Relaxation rate of a facilitated spin chain with a softened constraint

In equilibrium the sites of an infinite chain independently hold 0 or 1, with probabilities 2/3 and 1/3. Site i is redrawn at rate 1 if at least one of the sets {i + 1} and {i − 1, i + 2} holds only 1's, and at rate 1/20 otherwise. Bound the generator's gap Δ.

All bounds are rounded outwards (lower ones down, upper ones up). The percentage width comes from the printed bounds, as does the percentage after “at least”, which is rounded down.

Minus the generator is H = Σhᵢ, where hᵢ = g(1 − average over site i), and the rate g depends on the context, which is written with a dot for that site. Comparison with independent sites gives Δ ≥ 1/20.

On 2 free sites (in parentheses) between fixed ones, the nonzero blocks of H are
0(00,01,10,11)00 (and 1 more with this spectrum): [[2,−1,−1,0], [−2,22,0,−20], [−2,0,3,−1], [0,−40,−2,42]]/60, characteristic polynomial x(20x − 1)(600x² − 660x + 41), eigenvalues 0, 1/20, (33 − √843)/60, (33 + √843)/60
0(00,01,10,11)01 (and 1 more with this spectrum): [[2,−1,−1,0], [−2,22,0,−20], [−2,0,22,−20], [0,−40,−40,80]]/60, characteristic polynomial x(30x − 11)(30x² − 52x + 3), eigenvalues 0, (26 − √586)/30, 11/30, (26 + √586)/30
0(00,01,10,11)10 (and 1 more with this spectrum): [[21,−20,−1,0], [−40,60,0,−20], [−2,0,22,−20], [0,−40,−40,80]]/60, characteristic polynomial x(x − 1)(60x² − 123x + 25), eigenvalues 0, 0.229, 1, 1.82
1(00,01,10,11)10 (and 1 more with this spectrum): [[2,−1,−1,0], [−2,3,0,−1], [−2,0,3,−1], [0,−2,−2,4]]/3, eigenvalues 0, 1 (×2), 2

On 3 free sites, the slowest blocks of H are
0(000,001,010,011,100,101,110,111)00: [[3,−1,−1,0,−1,0,0,0], [−2,23,0,−20,0,−1,0,0], [−2,0,23,−1,0,0,−20,0], [0,−40,−2,62,0,0,0,−20], [−2,0,0,0,4,−1,−1,0], [0,−2,0,0,−2,24,0,−20], [0,0,−40,0,−2,0,43,−1], [0,0,0,−40,0,−40,−2,82]]/60, characteristic polynomial x(20x − 1)(20x − 21)(600x² − 660x + 41)(18000x³ − 39600x² + 11895x − 707), eigenvalues 0, 1/20, (33 − √843)/60, 0.0799, 0.265, …
1(000,001,010,011,100,101,110,111)00: [[3,−1,−1,0,−1,0,0,0], [−2,42,0,−20,0,−20,0,0], [−2,0,23,−1,0,0,−20,0], [0,−40,−2,62,0,0,0,−20], [−2,0,0,0,4,−1,−1,0], [0,−40,0,0,−2,62,0,−20], [0,0,−40,0,−2,0,43,−1], [0,0,0,−40,0,−40,−2,82]]/60, eigenvalues 0, 1/20, (33 − √843)/60, 0.0823, 1.03, …

Upper bounds. A test function Σₓe^(ikx)uₓ gives Δ ≤ f/S, its Dirichlet form over its variance, per site. Below, [w] is 1 where the string w occurs and 0 elsewhere. For u = [0000] at k = 0, f sums probability × rate × |change|² over one direction of each move that contributes: 000(1→0)000 64/2187 × 1/30 × 16; 000(1→0)001 32/2187 × 1/30 × 9; 000(1→0)01 16/729 × 1/30 × 4; 000(1→0)1 8/243 × 2/3 × 1; 100(1→0)000 32/2187 × 1/30 × 9; 100(1→0)001 16/2187 × 1/30 × 4; 100(1→0)01 8/729 × 1/30 × 1; 10(1→0)000 16/729 × 1/30 × 4; 10(1→0)001 8/729 × 1/30 × 1; 1(1→0)000 8/243 × 1/30 × 1. S is the Fourier sum of the covariances at all distances, and both come from unrounded values. The best few distinct bounds from each length of string, with k the best multiple of π/2 or π/3 for each u:
u | mean | covariance at distance 0, 1, … | k | S | f | Δ ≤
[0] | 2/3 | 2/9 | 0 | 2/9 | 118/1215 | 59/135
[00] | 4/9 | 20/81, 8/81 | 0 | 4/9 | 106/1215 | 53/270
[10] | 2/9 | 14/81, −4/81 | π | 22/81 | 124/1215 | 62/165
[000] | 8/27 | 152/729, 80/729, 32/729 | 0 | 376/729 | 232/3645 | 29/235
[100] | 4/27 | 92/729, −16/729, −16/729 | π/2 | 124/729 | 158/3645 | 79/310
[0000] | 16/81 | 1040/6561, 608/6561, 320/6561, 128/6561 | 0 | 3152/6561 | 0.0550 | 0.115
[00000] | 32/243 | 0.114, 0.0704, 0.0412, 0.0217, … | 0 | 0.398 | 0.0459 | 0.116
[000000] | 64/729 | 0.0801, 0.0508, 0.0313, 0.0183, … | 0 | 0.308 | 0.0371 | 0.121
Optimizing u on 2, 3, 7, 9 sites (2, 4, 64, 256 parameters, 0.4 s) gives Δ ≤ 0.168, 0.112, 0.09855, 0.09847 at k = 0.

Lower bounds. Let εₘ be the least nonzero level of m consecutive terms with the worst fixed boundary. Terms more than 2 apart commute, so their products are ≥ 0, and ‖h‖ ≤ 1. Squaring the block and adding its translates, as Knabe did, then gives Δ ≥ (mεₘ − 2²)/(m − 2), which no length below makes positive. More flexibly, a semidefinite program makes Σᵢⱼhᵢhⱼ/(m − |i − j|) − γΣhᵢ/m + Y⊗1 − 1⊗Y ≥ 0 on the block, where Y acts on the excited states of m − 1 terms, within each class of strings that they connect. Over all translates Y cancels and only distant products are missing, so H² ≥ γH and Δ ≥ γ.
m | largest matrix | εₘ ≥ | that boundary | unknowns in Y | γ | seconds
3 | 8 | 1/20 | 0…00 | 48 | fails (≈ −0.046) | 0.01
4 | 16 | 1/20 | 0…00 | 224 | 0.0909 | 0.06
5 | 32 | 1/20 | 0…00 | 960 | 0.0973 | 0.3
6 | 64 | 1/20 | 0…00 | 3968 | 0.09822 | 13
7 | 128 | 0.049999 | 0…00 | – | not run | 0.07
8 | 256 | 0.049999 | 0…00 | – | not run | 0.3

What mattered at m = 5. Each version of that inequality is limited by a worst block state (uncertified), whose products at distance 0, 1, … add up to about the best γ, in units of its energy. With Y = 0 it has 3, 27, 35, 14, 21% of its energy on successive terms (averaged over degenerate states), whereas Y forces equal shares.
version | % of its energy in the leading contexts | products by distance | γ
Y = 0 | 1·01: 22, 0·11: 21, 0·10: 14, 0·00: 13, the rest: 30 | 0.6942, −0.3396, −0.4103, 0.0589, 0.0001 | 0.00328
no products beyond distance 2 | 0·00: 31, 1·00: 30, 1·01: 10, 0·11: 9, the rest: 20 | 0.3713, −0.1919, −0.1208 | 0.0585
full | 0·00: 66, 0·11: 14, 0·10: 8, 0·01: 7, the rest: 5 | 0.2866, −0.2311, 0.0317, 0.0076, 0.0026 | 0.0973

So 0.09822 ≤ Δ ≤ 0.09847, a width of 0.25% of the upper bound. The level ε₈ ≤ 0.050001, with ≈0, ≈0, ≈0, ≈0, ≈0, ≈0, ≈0, 100% of its energy on successive terms (averaged over its degenerate states), lies at least 49% below Δ: the ends put it inside the bulk gap.